Two proposed lower bounds for Fe²⁰⁺

In atomic units and in the continuum, six electrons around a fixed charge 26 have H = Σ (pᵢ²/2 − 26/rᵢ) + Σ 1/rᵢⱼ, with 15 pairs. E is the lowest energy.
Test these claims.
(a) Bazley's projection gives a pair a repulsion of at least 416/35, from ⟨r₁₂⟩ = 35/416. With 15 pairs added to the bare shells, E ≥ −338·(2 + 4/4) + 15·416/35.
(b) 1/rᵢⱼ ≥ 1/(rᵢ + rⱼ) ≥ (1/rᵢ + 1/rⱼ)/4 reduces the nuclear charge by 5/4, and filling shells gives E ≥ −24.75²·(2 + 4/4)/2.

Final and intermediate bounds are rounded outwards (lower ones down, upper ones up). The gap comes from the printed bounds.

1. A trial state. For this bound, take the filling 1s² 2p⁴, which needn't be the atom's own. Average over determinants and drop exchange. By Newton's theorem each pair repels by at most ⟨1/r⟩ of its later member, so each subshell sees a point charge Z* and can be hydrogenic. Within a nodeless one there is a further factor 1 − C(4n, 2n)/16ⁿ, at most 5/8 for 1s and 0.73 for 2p.
1s²: Z* = 26 − 5/16 = 25.6875, energy −2·25.6875²/2 ≤ −659.8
2p⁴: Z* = 26 − 2 − 1.5·0.73 = 22.905, energy −4·22.905²/8 ≤ −262.3
The sum gives E ≤ −922.1.

2. A bound that holds. Without repulsion the levels −338/n² fill as 2, 4, so E ≥ −338·(2 + 4/4) = −1014.

3. The claims.
(a) comes to −835.8 (rounded down), and is false: the trial state lies at least 86.3 below it. The projection only counts pairs with both electrons in 1s, and at most one of the 15 is there.
(b) comes to −918.9 (rounded down), and is false: the trial state lies at least 3.2 below it. The second inequality is reversed: at the radii 1/26 and 4/26 its sides are 5.20 and 8.13.

Result: −1014 ≤ E ≤ −922.1. The gap is 10.0% of the trial state's total binding, 922.1.